Proving Temple's hypothesis for ¹A₁′, ³A₂″ and ³E′ in two electrons on six charges 1/3 (triangular prism, R = 5 bohr)

Two electrons move in the continuum around fixed point charges: a right triangular prism with every edge R has X(1), X(2) and X(3) at its base, and X(4), X(5) and X(6) above them in that order, where R = 5. In atomic units Ĥ = h₁ + h₂ + 1/r₁₂, with h = −∇²/2 − (1/3)/r_X(1) − (1/3)/r_X(2) − (1/3)/r_X(3) − (1/3)/r_X(4) − (1/3)/r_X(5) − (1/3)/r_X(6). Energies omit the Coulomb energy among the centres, 9·(1/9)/5 + 6·(1/9)/7.071 ≈ 0.294. The point group is D3h, with X(1) at (2.89, 0, −2.50) and the others placed by symmetry. In each of the sectors ¹A₁′ (totally symmetric), ³A₂″ (transforming like z) and ³E′ (transforming like x), the levels are E₀ ≤ E₁ ≤ …, with each multiplet counted once. How much repulsion must a bound on E₁ keep for Temple's inequality to bound E₀?

Bounds are rounded outwards (lower ones and ρ down, upper ones up). Gaps and widths come from the printed numbers, and the gaps are rounded up.

For a normalized ψ of K symmetrized correlated Gaussians, λ = ⟨Ĥ⟩ is an upper bound and r = (Ĥ − λ)ψ is the residual. If λ < ρ ≤ E₁, then (Ĥ − E₀)(Ĥ − ρ) ≥ 0, which gives Temple's E₀ ≥ λ − ‖r‖²/(ρ − λ). Even with half its kinetic energy, h is certified to stay above −0.48. So with T the electrons' kinetic energy and any s > 0, Ĥ + c ≥ (T + s)/2 for c = 0.96 + s/2. Dividing the product by Ĥ + c discounts the residual's short wavelengths, and gives the weighted bound E₀ ≥ λ − μ(ρ + c)/(ρ − λ) for a certified μ ≥ 2⟨r|(T + s)⁻¹|r⟩. Both norms are rounded up far enough to cover the rounding of λ.

The states of h below −0.09 are counted by the eigenvalues above 1 of its Birman–Schwinger kernel. Expanding that in 1710 Sturmians, with a bound on the rest, shows that eigenvalue number 30 is at most 0.956, so there are only 29: 6×a₁′ + 4×a₂″ + 6×e′ + 3×e″ + a₂′. Gaussian orbitals |i⟩ approximate those, and 2×a₁′ + e″ + e′ more allow for correlation. Bounds on their residuals prove h ≥ Σ eᵢ|i⟩⟨i| − 0.09(1 − P), where P projects on all 35. These are the main ones used below, with their radius about the centre of charge and their e:

orbital | √⟨r²⟩ | e
1a₁′ | 3.81 | −0.4109
1a₂″ | 4.79 | −0.3216
1e′ | 4.91 | −0.3033
1e″ | 6.00 | −0.2217
2a₁′ | 7.3 | −0.2079
3a₁′ | 7.0 | −0.1927
2e′ | 6.9 | −0.1897
2a₂″ | 9.5 | −0.1608
3e′ | 9.8 | −0.1547
4e′ | 9.5 | −0.1258
3a₂″ | 9.6 | −0.1249
4a₁′ | 12 | −0.1239
5a₁′ | 11 | −0.1191
5e′ | 13 | −0.1106
4a₂″ | 16 | −0.0973

Without repulsion a configuration has its bare energy, the sum of its e. A state with an electron outside P is only known to lie above −0.4109 − 0.09 = −0.5009, a ceiling on every bound from these orbitals. Bazley's projection restores part of the repulsion: by Cauchy–Schwarz, 1/r₁₂ is at least the operator that is (Q r₁₂ Q)⁻¹ on a set Q of configurations and 0 elsewhere, so that replacement lowers every level. A bound is set either by an eigenvalue of the matrix inside Q or by something left outside. Q starts from the lowest two configurations. Each later step adds the lowest one outside if that holds the bound down, and otherwise the one that gains most at that step. The first few give a certificate: with their bare energies D on a diagonal and a rounded matrix M ≥ Q r₁₂ Q, completing squares in D + M⁻¹ − x leaves as many negative ones as there are eigenvalues below x. That is done with the exact M⁻¹ and shown rounded, without terms under 0.0005, and rounding M and x can leave it a little below the table's row for the same configurations. The conclusions use each table's last row, and not these short certificates. Each table also shows how far below λ the two bounds on E₀ fall with that ρ, rounded up.

¹A₁′ has 8·9/2 (a₁′⊗a₁′) + 4·5/2 (a₂″⊗a₂″) + 7·8/2 (e′⊗e′) + 4·5/2 (e″⊗e″) + 1·2/2 (a₂′⊗a₂′) = 85 configurations. With K = 128 (110 s), λ = −0.61806502, ‖r‖² = 0.000182, s = 0.2, c = 1.06 and μ = 3.51×10⁻⁷.

added to Q | its bare energy | ρ set by | ρ | ρ − λ | Temple gap | weighted gap
nothing |  | (1a₂″)² | −0.644 | −0.02593498 | no bound | no bound
(1a₁′)² | −0.4109 − 0.4109 = −0.8218 | Q's matrix | −0.621 | −0.00293498 | no bound | no bound
(1a₂″)² | −0.3216 − 0.3216 = −0.6432 | 1a₁′ 2a₁′ | −0.619 | −0.00093498 | no bound | no bound
1a₁′ 2a₁′ | −0.4109 − 0.2079 = −0.6188 | (1e′)² | −0.607 | 0.01106502 | 0.0165 | 0.00001437
(1e′)² | −0.3033 − 0.3033 = −0.6066 | 1a₁′ 3a₁′ | −0.604 | 0.01406502 | 0.0130 | 0.00001138
1a₁′ 3a₁′ | −0.4109 − 0.1927 = −0.6036 | 1a₁′ 4a₁′ | −0.535 | 0.08306502 | 0.00220 | 0.00000222
1a₁′ 4a₁′ | −0.4109 − 0.1239 = −0.5348 | 1a₁′ 5a₁′ | −0.530 | 0.08806502 | 0.00207 | 0.00000212
all 85 |  | ceiling | −0.501 | 0.11706502 | 0.00156 | 0.00000168

In this order it takes three configurations to lift ρ above λ. For the first three, with x = −0.478:

rows of M | rows of M⁻¹, to four decimals | diagonal of D + M⁻¹ − x
4.97  −0.95  −1.27 | 0.2151  0.0283  0.0331 | −0.1287
−0.95  6.21  0.87 | 0.0283  0.1674  −0.0146 | 0.0022
−1.27  0.87  7.50 | 0.0331  −0.0146  0.1406 | −0.0002

The quadratic form is about −0.129(v₁ − 0.220v₂ − 0.257v₃)² + 0.0084(v₂ − 0.875v₃)² + 0.0019v₃². Outside Q nothing is below (1e′)² at −0.6066, so E₁ ≥ −0.6066.

³A₂″ has 8·4 (a₁′⊗a₂″) + 7·4 (e′⊗e″) = 60 configurations. With K = 128 (110 s), λ = −0.57661527, ‖r‖² = 0.000142, s = 0.2, c = 1.06 and μ = 4.10×10⁻⁷.

added to Q | its bare energy | ρ set by | ρ | ρ − λ | Temple gap | weighted gap
nothing |  | 1a₁′ 2a₂″ | −0.572 | 0.00461527 | 0.0308 | 0.00004336
1a₁′ 1a₂″ | −0.4109 − 0.3216 = −0.7325 | 1a₁′ 2a₂″ | −0.572 | 0.00461527 | 0.0308 | 0.00004336
1a₁′ 2a₂″ | −0.4109 − 0.1608 = −0.5717 | 1a₁′ 3a₂″ | −0.536 | 0.04061527 | 0.00350 | 0.00000529
1a₁′ 3a₂″ | −0.4109 − 0.1249 = −0.5358 | 1a₂″ 2a₁′ | −0.530 | 0.04661527 | 0.00305 | 0.00000467
1a₂″ 2a₁′ | −0.3216 − 0.2079 = −0.5295 | 1e′ 1e″ | −0.525 | 0.05161527 | 0.00276 | 0.00000425
1e′ 1e″ | −0.3033 − 0.2217 = −0.5250 | 1a₂″ 3a₁′ | −0.515 | 0.06161527 | 0.00231 | 0.00000363
1a₂″ 3a₁′ | −0.3216 − 0.1927 = −0.5143 | 1a₁′ 4a₂″ | −0.509 | 0.06761527 | 0.00211 | 0.00000335
all 60 |  | ceiling | −0.501 | 0.07561527 | 0.00188 | 0.00000304

Dropping the repulsion already gives ρ > λ. For the first three, with x = −0.466:

rows of M | rows of M⁻¹, to four decimals | diagonal of D + M⁻¹ − x
6.62  −0.94  0.04 | 0.1532  0.0149  −0.0004 | −0.1133
−0.94  9.67  −0.13 | 0.0149  0.1049  0.0013 | −0.0008
0.04  −0.13  9.75 | −0.0004  0.0013  0.1026 | 0.0328

The quadratic form is about −0.113(v₁ − 0.131v₂ + 0.004v₃)² + 0.0328(v₃ + 0.039v₂)² + 0.0011v₂². Outside Q nothing is below 1a₂″ 2a₁′ at −0.5295, so E₁ ≥ −0.5295.

³E′ has 8·7 (a₁′⊗e′) + 4·4 (a₂″⊗e″) + 7·6/2 (e′⊗e′) + 7·1 (e′⊗a₂′) + 4·3/2 (e″⊗e″) = 106 configurations. With K = 128 (91 s), λ = −0.5572481, ‖r‖² = 0.000282, s = 0.2, c = 1.06 and μ = 1.89×10⁻⁶.

added to Q | its bare energy | ρ set by | ρ | ρ − λ | Temple gap | weighted gap
nothing |  | 1a₁′ 2e′ | −0.601 | −0.0437519 | no bound | no bound
1a₁′ 1e′ | −0.4109 − 0.3033 = −0.7142 | 1a₁′ 3e′ | −0.566 | −0.0087519 | no bound | no bound
1a₁′ 2e′ | −0.4109 − 0.1897 = −0.6006 | Q's matrix | −0.562 | −0.0047519 | no bound | no bound
1a₁′ 3e′ | −0.4109 − 0.1547 = −0.5656 | 1a₂″ 1e″ | −0.544 | 0.0132481 | 0.0213 | 0.0000737
1a₂″ 1e″ | −0.3216 − 0.2217 = −0.5433 | 1a₁′ 4e′ | −0.537 | 0.0202481 | 0.0140 | 0.0000489
1a₁′ 4e′ | −0.4109 − 0.1258 = −0.5367 | 1a₁′ 5e′ | −0.522 | 0.0352481 | 0.00801 | 0.0000289
1a₁′ 5e′ | −0.4109 − 0.1106 = −0.5215 | 1e′ 2a₁′ | −0.512 | 0.0452481 | 0.00624 | 0.0000229
all 106 |  | ceiling | −0.501 | 0.0562481 | 0.00502 | 0.0000188

In this order it takes three configurations to lift ρ above λ. For the first three, with x = −0.468:

rows of M | rows of M⁻¹, to four decimals | diagonal of D + M⁻¹ − x
6.55  −0.10  −0.98 | 0.1550  0.0017  0.0153 | −0.0912
−0.10  7.46  0.20 | 0.0017  0.1341  −0.0025 | 0.0015
−0.98  0.20  9.91 | 0.0153  −0.0025  0.1025 | 0.0049

The quadratic form is about −0.0912(v₁ − 0.018v₂ − 0.168v₃)² + 0.0074(v₃ − 0.304v₂)² + 0.0009v₂². Outside Q nothing is below 1a₂″ 1e″ at −0.5433, so E₁ ≥ −0.5433.

Below, E₀ is enclosed by λ and the smallest gap. Separate Ritz calculations bound E₁ from above. The width of E₀'s enclosure is given relative to the ionization energy (the ion's ground energy, from a separate trial function, less this level's upper bound: −0.411 + 0.618 = 0.207 for ¹A₁′, −0.411 + 0.576 = 0.165 for ³A₂″, −0.411 + 0.557 = 0.146 for ³E′).

sector | leading configurations of E₀ → E₁ (uncertified) | E₀ | width | E₁ | E₁ − E₀
¹A₁′ | (1a₁′)² (82%) → not identified | [−0.61806670, −0.61806502] | 0.00081% | [−0.501, −0.490] | [0.117, 0.129]
³A₂″ | 1a₁′ 1a₂″ (93%) → not identified | [−0.57661831, −0.57661527] | 0.0018% | [−0.501, −0.468] | [0.075, 0.109]
³E′ | 1a₁′ 1e′ (91%) → not identified | [−0.5572669, −0.5572481] | 0.013% | [−0.501, −0.470] | [0.056, 0.088]

The second Ritz value of ψ's Gaussians, −0.488 in ¹A₁′ and −0.463 in ³E′, is above E₁ and would be a false ρ. The lowest triplet is ³A₂″, as the same methods give ³E′ ≥ −0.5572669 and at least −0.5009 in every other sector.